A sum of squares for two coupled anharmonic coordinates

(a) A particle in two dimensions has H = −∇² + V with V = x⁴/2 + x²y + 2y² (ħ²/2m = 1). E₀ is its lowest energy. Enclose E₀ between a sum of squares and a Gaussian.
(b) As in (a), with V = x⁴/2 + x²y + 4y².
(c) As in (a), with V = x⁴/2 + x²y + 9y².

Bounds are rounded outwards (lower ones down, upper ones up). Gaps and percentages come from the rounded numbers as printed.

(a) For any real vector field W, H = ΣAᵢ†Aᵢ + U with Aᵢ = ∂ᵢ + Wᵢ and U = V + div W − |W|². So E₀ ≥ min U.

W = (2x/3, 2y/3) has div W = 4/3 and |W|² = 4x²/9 + 4y²/9, so
  U = x⁴/2 + x²y − 4x²/9 + 14y²/9 + 4/3
    = (1/2)(x² + y − 4/9)² + (19/18)(y + 4/19)² + 1828/1539
and E₀ ≥ 1828/1539 > 1.187.

W = (2x/3, y) has div W = 5/3 and |W|² = 4x²/9 + y², so
  U = x⁴/2 + x²y − 4x²/9 + y² + 5/3
    = (1/2)(x² + y − 4/9)² + (1/2)(y + 4/9)² + 119/81
and E₀ ≥ 119/81 > 1.469.

W = (7x/10, 6y/5 + 1/5) has div W = 19/10 and |W|² = 49x²/100 + 36y²/25 + 12y/25 + 1/25, so
  U = x⁴/2 + x²y − 49x²/100 + 14y²/25 − 12y/25 + 93/50
    = (1/2)(x² + y − 27/50)² + x²/20 + (3/50)(y + 1/2)² + 1062/625
and E₀ ≥ 1062/625 > 1.699.

W = (7x/10, 7x²/20 + 7y/5 − 1/250) has div W = 21/10 and |W|² = 49x⁴/400 + 49x²y/50 + 609x²/1250 + 49y²/25 − 7y/625 + 1/62500, so
  U = 151x⁴/400 + x²y/50 − 609x²/1250 + y²/25 + 7y/625 + 131249/62500
    = (151/400)(x² + 4y/151 − 2536/3775)² + x²/50 + (6/151)(y + 31/100)² + 9629/5000
and E₀ ≥ 9629/5000 > 1.925.

Upper bound. Let ψ² be Gaussian with variances (α, β) and mean (0, y₀), so that its kinetic energy is 1/(4α) + 1/(4β). Here ⟨V⟩ = 3α²/2 + y₀α + 2y₀² + 2β. With α = 1/2, β = 1/3 and y₀ = −1/6, E₀ ≤ (1/2 + 3/4) + (3/8 − 1/12 + 13/18) = 163/72 < 2.264.

So 1.925 ≤ E₀ ≤ 2.264, a gap of 15% of the zero-point energy. Numerically (uncertified) E₀ ≈ 2.2111. On the same scale the lower bounds 1.187, 1.469, 1.699 and 1.925 miss it by 46%, 34%, 23% and 13%, and the upper by 2.4%.

(b) W = (x, y) has div W = 2 and |W|² = x² + y², so
  U = x⁴/2 + x²y − x² + 3y² + 2
    = (1/2)(x² + y − 1)² + (5/2)(y + 1/5)² + 7/5
and E₀ ≥ 7/5 = 1.4.

W = (2x/3, 5y/3) has div W = 7/3 and |W|² = 4x²/9 + 25y²/9, so
  U = x⁴/2 + x²y − 4x²/9 + 11y²/9 + 7/3
    = (1/2)(x² + y − 4/9)² + (13/18)(y + 4/13)² + 2281/1053
and E₀ ≥ 2281/1053 > 2.16.

W = (4x/5, 37y/20 + 7/40) has div W = 53/20 and |W|² = 16x²/25 + 1369y²/400 + 259y/400 + 49/1600, so
  U = x⁴/2 + x²y − 16x²/25 + 231y²/400 − 259y/400 + 4191/1600
    = (1/2)(x² + y − 101/150)² + x²/30 + (31/400)(y + 1/6)² + 17929/7500
and E₀ ≥ 17929/7500 > 2.39.

W = (3x/4, x²/4 + 2y) has div W = 11/4 and |W|² = x⁴/16 + x²y + 9x²/16 + 4y², so
  U = 7x⁴/16 − 9x²/16 + 11/4
    = (7/16)(x² − 9/14)² + 1151/448
and E₀ ≥ 1151/448 > 2.56.

Upper bound. Here ⟨V⟩ = 3α²/2 + y₀α + 4y₀² + 4β. With α = 1/2, β = 1/4 and y₀ = 0, E₀ ≤ (1/2 + 1) + (3/8 + 1) = 23/8 < 2.88.

So 2.56 ≤ E₀ ≤ 2.88, a gap of 11% of the zero-point energy. Numerically (uncertified) E₀ ≈ 2.818. On the same scale the lower bounds 1.40, 2.16, 2.39 and 2.56 miss it by 50%, 23%, 15% and 9.2%, and the upper by 2.2%.

(c) W = (x, y) has div W = 2 and |W|² = x² + y², so
  U = x⁴/2 + x²y − x² + 8y² + 2
    = (1/2)(x² + y − 1)² + (15/2)(y + 1/15)² + 22/15
and E₀ ≥ 22/15 > 1.466.

W = (3x/4, 11y/4) has div W = 7/2 and |W|² = 9x²/16 + 121y²/16, so
  U = x⁴/2 + x²y − 9x²/16 + 23y²/16 + 7/2
    = (1/2)(x² + y − 9/16)² + (15/16)(y + 3/10)² + 8339/2560
and E₀ ≥ 8339/2560 > 3.257.

W = (4x/5, 29y/10 + 1/10) has div W = 37/10 and |W|² = 16x²/25 + 841y²/100 + 29y/50 + 1/100, so
  U = x⁴/2 + x²y − 16x²/25 + 59y²/100 − 29y/50 + 369/100
    = (1/2)(x² + y − 16/25)² + (9/100)(y + 1/3)² + 2172/625
and E₀ ≥ 2172/625 > 3.475.

W = (5x/6, x²/6 + 3y) has div W = 23/6 and |W|² = x⁴/36 + x²y + 25x²/36 + 9y², so
  U = 17x⁴/36 − 25x²/36 + 23/6
    = (17/36)(x² − 25/34)² + 8759/2448
and E₀ ≥ 8759/2448 > 3.578.

Upper bound. Here ⟨V⟩ = 3α²/2 + y₀α + 9y₀² + 9β. With α = 1/2, β = 1/6 and y₀ = 0, E₀ ≤ (1/2 + 3/2) + (3/8 + 3/2) = 31/8 = 3.875.

So 3.578 ≤ E₀ ≤ 3.875, a gap of 7.8% of the zero-point energy. Numerically (uncertified) E₀ ≈ 3.8304. On the same scale the lower bounds 1.466, 3.257, 3.475 and 3.578 miss it by 62%, 15%, 9.3% and 6.6%, and the upper by 1.2%.